Hydrogen in a hard sphere with an axial octupole, an electric field and a magnetic field

In atomic units and without spin, H = ½(p + A)² − 1/r + 0.01(2z³ − 3x²z − 3y²z) + 0.2z, with A = 0.1(−y, x, 0), in the continuum ball r < 4, with ψ = 0 at its wall. Enclose E, the lowest level with L_z = −2. Levels are counted within that sector.

Bounds are rounded outwards (lower ones and floors down, upper ones up). Gaps come from the printed numbers.

Split off U = 0.01(2z³ − 3x²z − 3y²z) + 0.2z + 0.005(x² + y²), which is at least −1.28 − 0.8 = −2.08 in the ball. The rest, including 0.1L_z, separates, and local energies bound its first levels:
level | orbital | at least | with U = −2.08
1 | 3d | 0.4213 | −1.6587
2 | 4f | 0.9430 | −1.1370
3 | 5g | 1.5299 | −0.5501
4 | 4d | 1.8684 | −0.2116
5 | 6h | 2.1869 | 0.1069
6 | 5f | 2.7223 | 0.6423
7 | 7i | 2.9156 | 0.8356
8 | 6g | 3.6435 | 1.5635

Try f = r²(4 − r)Y(2, −2), where Y(ℓ, m) are normalized spherical harmonics with Condon–Shortley signs.
  (2z³ − 3x²z − 3y²z)Y(2, −2) = r³[−(4√7/21)Y(3, −2) + (10√77/231)Y(5, −2)], and ⟨r³⟩ = 1344/55.
  zY(2, −2) = r[(√7/7)Y(3, −2)], and ⟨r⟩ = 14/5.
  (x² + y²)Y(2, −2) = r²[(6/7)Y(2, −2) − (2√3/21)Y(4, −2)], and ⟨r²⟩ = 448/55.
With ⟨½p²⟩ = 9/8 and ⟨1/r⟩ = 3/8, E ≤ 1.125 − 0.375 − 0.2 + 48/1375 ≤ 0.5850, and the variance is 0.6051. Temple's bound E ≥ ⟨H⟩ − variance/(ρ − ⟨H⟩) needs a floor ρ under level 2 but above ⟨H⟩, and −1.1370 is too low.

To raise it, replace U by sU − 2.08(1 − s), so that every level rises with s. A floor ρ for one level then stays valid at larger s. There, each negative root of (H − ρ)v = μ(H − ρ)²v in a basis gives a floor ρ + 1/μ for one of the levels below (Lehmann). With 105 polynomials, and each s chosen beforehand from their Ritz values:
s | floor used | new floors, from level 1 | seconds, given the matrices
0.3 | 1.5635 for level 8 | −1.0281, −0.5114, 0.0763, 0.4180, 0.7362, 1.2673, 1.4678 | 0.004
0.35 | 1.4678 for level 7 | −0.9234, −0.4084, 0.1798, 0.5226, 0.8406, 1.3705 | 0.004
0.55 | 1.3705 for level 6 | −0.5059, 0.0006, 0.5908, 0.9401, 1.2571 | 0.004
0.65 | 1.2571 for level 5 | −0.2979, 0.2030, 0.7947, 1.1485 | 0.004
0.8 | 1.1485 for level 4 | 0.0130, 0.5042, 1.0985 | 0.004
1 | 1.0985 for level 3 | 0.4252, 0.9010 | 0.004
With ρ = 0.9010 as the floor for level 2, the single function f gives about 0.58491 − 0.6051/0.3161, so E ≥ −1.4. Four orthogonal functions, each normalized, do better:
function | row of H | row of H² | coefficient
r²(4 − r)Y(2, −2) | 0.58491, 0.51021, 0.08298, −0.03948 | 0.94722, 2.99233, 0.10299, −0.07809 | 50
r²(4 − r)(r − 14/5)Y(2, −2) | 0.51021, 2.38452, −0.00429, 0.07322 | 2.99233, 12.62905, 0.02551, 0.28869 | −12
r³(4 − r)Y(3, −2) | 0.08298, −0.00429, 1.20577, 0.78977 | 0.10299, 0.02551, 3.09849, 7.68069 | −2
r³(4 − r)(r − 3)Y(3, −2) | −0.03948, 0.07322, 0.78977, 3.61833 | −0.07809, 0.28869, 7.68069, 29.57737 | 1
That mixture has ⟨H⟩ ≈ 1176.16901/2649 ≈ 0.444005, ⟨H²⟩ ≈ 572.97469/2649 ≈ 0.216298 and variance 0.019158, so 0.402 ≤ E ≤ 0.445.

Lehmann's lower bound is Temple's for the best mixture. Here it and Ritz's upper bound use polynomials in r, x, y and z that vanish at the wall, and Δ ≈ 0.476 is the distance to level 2.
degree | functions | Lehmann from 0.9010 | Ritz | gap/Δ | seconds, given the matrices
3 | 1 | −1.4 | 0.6 | 4.2 | 0.003
4 | 3 | 0.403 | 0.442 | 0.082 | 0.003
5 | 6 | 0.411 | 0.433 | 0.046 | 0.003
6 | 10 | 0.4204 | 0.4274 | 0.015 | 0.003
7 | 15 | 0.42493 | 0.42554 | 0.0013 | 0.004
9 | 28 | 0.425185 | 0.425233 | 1.0e-4 | 0.005
11 | 45 | 0.4252169 | 0.4252191 | 4.6e-6 | 0.006
13 | 66 | 0.42521869 | 0.42521885 | 3.4e-7 | 0.006
The first floor, −1.1370, is below E itself.

The best function has ⟨2z³ − 3x²z − 3y²z⟩ ≈ 2.78 (f has 0), ⟨z⟩ ≈ −0.409 (f has 0) and ⟨x² + y²⟩ ≈ 5.44 (f has 6.98), and its largest weights are 0.9545 on Y(2, −2), 0.0388 on Y(3, −2), 0.0032 on Y(5, −2), 0.0032 on Y(4, −2) and 2.9e-4 on Y(6, −2) (uncertified).

Scaling the applied fields:
factor | steps in s | level 2's floor before | after | lower | upper
0.1 | 1 | 0.9150 | 1.1226 | 0.601426 | 0.601428
0.3 | 2 | 0.4590 | 1.0793 | 0.561975 | 0.561976
0.7 | 4 | −0.4530 | 0.9826 | 0.484112 | 0.484113
1 | 6 | −1.1370 | 0.9010 | 0.425218 | 0.425219
1.3 | 8 | −1.8210 | 0.8122 | 0.363324 | 0.363325